Moment hierarchy for the spin-1/2 Heisenberg model on an eight-coordinated hexagonal net

Spins 1/2 sit on an infinite eight-coordinated hexagonal net. Its 3D cell has three sites (A1 to A3), and A2(0,1,0) is A2 shifted by (0,1,0) cells. Each cell's twelve bonds are equivalent, with J = 1: A1–A2, A1–A2(0,1,0), A1–A2(0,0,2), A1–A2(0,1,2), A1–A3(−1,0,1), A1–A3(−1,0,−1), A1–A3(0,1,1), A1–A3(0,1,−1), A2–A3, A2–A3(−1,0,0), A2–A3(0,0,−2), A2–A3(−1,0,−2).
H = Σ J Sᵢ·Sⱼ counts each bond once, with ħ = 1. Bound the ground-state energy per site, e.

Bounds and proved ranges are rounded outwards (lower ends down, upper ends up), and a tiny safety margin can shift even round values. Gaps and percentages come from the printed numbers.

Let c be the mean of ⟨S·S⟩ over the bonds. Then e = 4c. Squares give a first bound. Their four-spin terms cancel by S×S = iS, and an unbonded pair is given its extreme S·S.
Let S be A1's spin, and L the sum over A2, A2(0,1,0), A2(0,0,2), A2(0,1,2), A3(−1,0,1), A3(−1,0,−1), A3(0,1,1), A3(0,1,−1). For U = −5S − 0.5 L + iS×L and V = 2.5 + S·L,
  0 ≤ U†·U + V² = 25 + 18S·L + L².
On average S·L = 8c and L² ≤ 20, so 144c ≥ −45.
Multiplying by 1/36 gives e ≥ −1.2500.

Any state bounds e from above. These repeat a unit along the given cell vectors, perhaps with commuting or disjoint gates on top, so that interval arithmetic can evaluate them on the infinite lattice.
optimized unit | repeated by | e ≤
six unentangled spins | (1,0,0) (0,1,0) (0,0,2) | −1 + 10⁻⁶
six spins with 24 commuting gates exp(−iθSᶻSᶻ), one a bond, in local axes | (1,0,0) (0,1,0) (0,0,2) | −1.1324
one 12-site cluster | (1,1,−2) (1,0,0) (0,1,2) | −1.0595
one 12-site cluster joined by three 4-site gates | (1,1,−2) (1,0,0) (0,1,2) | −1.0922

The matrix ⟨P†Q⟩ over any list of operators is positive semidefinite in every state. A ground state averaged over symmetries keeps its energy, so entries can be equated under translations and 24 point operations, and many vanish or coincide by spin symmetries and time reversal. Optimizing over the remaining entries, or moments, is a semidefinite program, whose dual certificate is verified in interval arithmetic. The list is centred on A1, with 1 included, and reach is the sum of an operator's sites' distances from the centre, in bonds. For example, with A1, A2, A2(0,1,0) as sites 0 to 2, the matrix's real part, summed over components, includes
P \ Q | S₀ | S₁ | S₂ | iS₀×S₁ | iS₀×S₂
S₀ | 3/4 | c | c | −c | −c
S₁ | c | 3/4 | ⟨S₁·S₂⟩ | c | 0
S₂ | c | ⟨S₁·S₂⟩ | 3/4 | 0 | c
iS₀×S₁ | −c | c | 0 | 3/8 − (1/2)c | (1/2)⟨S₁·S₂⟩
iS₀×S₂ | −c | 0 | c | (1/2)⟨S₁·S₂⟩ | 3/8 − (1/2)c

rung | operators added (how many) | moments | e ≥ | relative gap to −1.1324 | seconds
1 | Sᵢ to reach 1 (9) | 8 | −3.0001 | 165% | <0.1
2 | Sᵢ to reach 2 (47) | 46 | −3.0001 | 165% | <0.1
3 | Sᵢ·Sⱼ on bonds to reach 1 (8) | 46 | −1.8616 | 64% | <0.1
4 | Sᵢ×Sⱼ on bonds to reach 3 (64) | 332 | −1.2350 | 9.1% | 0.1
5 | rank-2 SᵢSⱼ on bonds to reach 1 (8) | 332 | −1.2350 | 9.1% | 0.1
6 | products of spins two steps apart to reach 2 (198) | 1302 | −1.1764 | 3.9% | 1
7 | three-spin products to reach 2 (112) | 1302 | −1.1754 | 3.8% | 3
8 | Sᵢ to reach 3 (147); Sᵢ·Sⱼ on bonds to reach 5 (312); rank-2 SᵢSⱼ on bonds to reach 3 (64) | 3872 | −1.1676 | 3.1% | 30
Rank 2 is the symmetric traceless part of the tensor product, and pairs two steps apart get all three products. Three-spin products live on connected triples, as Sᵢ(Sⱼ·Sₖ) and Sᵢ·(Sⱼ×Sₖ). The levels of an eight-arm star require 8c ≥ −2.5, but rungs 1, 2 and 3 have −6.000, −6.000 and −3.723. Rung 4 has −2.470.

Starting from rung 7's −1.1754, each group of operators is either dropped or extended by one shell, and the extensions' gains were used to choose rung 8:
operators | e ≥ if dropped | next reach (how many) | moments | e ≥ if extended
Sᵢ | −1.1962 | 3 (147) | 2039 | −1.1677
Sᵢ·Sⱼ on bonds | −1.1754 | 3 (64) | 1669 | −1.1750
Sᵢ×Sⱼ on bonds | −1.1961 | not run | – | –
rank-2 SᵢSⱼ on bonds | −1.1754 | 3 (64) | 1669 | −1.1754
products of spins two steps apart | −1.2103 | not run | – | –
three-spin products | −1.1764 | 3 (336) | 1669 | −1.1717
Dropping products of spins two steps apart costs most, 0.0349 or 81% of that rung's gap. Of the extensions that were run, that of Sᵢ gains most, 0.0077 or 18% of that rung's gap. Adding Sᵢ·Sⱼ on bonds gained 1.1385 at first, but none of that is lost by dropping them now.

Rung 8 raises the −1.2500 worked out above to −1.1676, with a separate certificate that isn't printed. So −1.1676 ≤ e ≤ −1.1324, which is 0.1324 to 0.1676 below the unentangled state's −1. Quantum Monte Carlo on 1512 sites at temperature 1/40 gives an uncertified −1.1453 ± 0.0002, 63% of the way from the lower bound to the upper. Minimizing and maximizing a mean under rung 7 and e ≤ −1.1324 bounds it too.
symmetry-averaged mean | rung 8, uncertified | proved range
S·S on A1–A2(0,0,1) (2 steps) | 0.223 | ≥ 0.156
S·S on A1–A1(0,0,2) (2 steps) | 0.233 | ≥ 0.169
S·S on A1–A1(0,0,1) (3 steps) | −0.220 | −0.319 to −0.099
S·S on A1–A2(−1,0,0) (3 steps) | −0.221 | −0.297 to −0.116

At other values of the spin S, rung 7 and a state with commuting gates, its repeating unit and angles chosen afresh for each row, give these bounds, beside the rung's uncertified means, all divided by S²:
S | e/S² ≥ | e/S² ≤ | relative gap | c | S·S on A1–A2(0,0,1)
1 | −4.3332 | −4.2576 | 1.8% | −1.08 | 0.95
3/2 | −4.2176 | −4.1700 | 1.1% | −1.05 | 0.97
2 | −4.1614 | −4.1269 | 0.84% | −1.04 | 0.97
5/2 | −4.1283 | −4.1012 | 0.66% | −1.03 | 0.98
3 | −4.1064 | −4.0841 | 0.55% | −1.03 | 0.98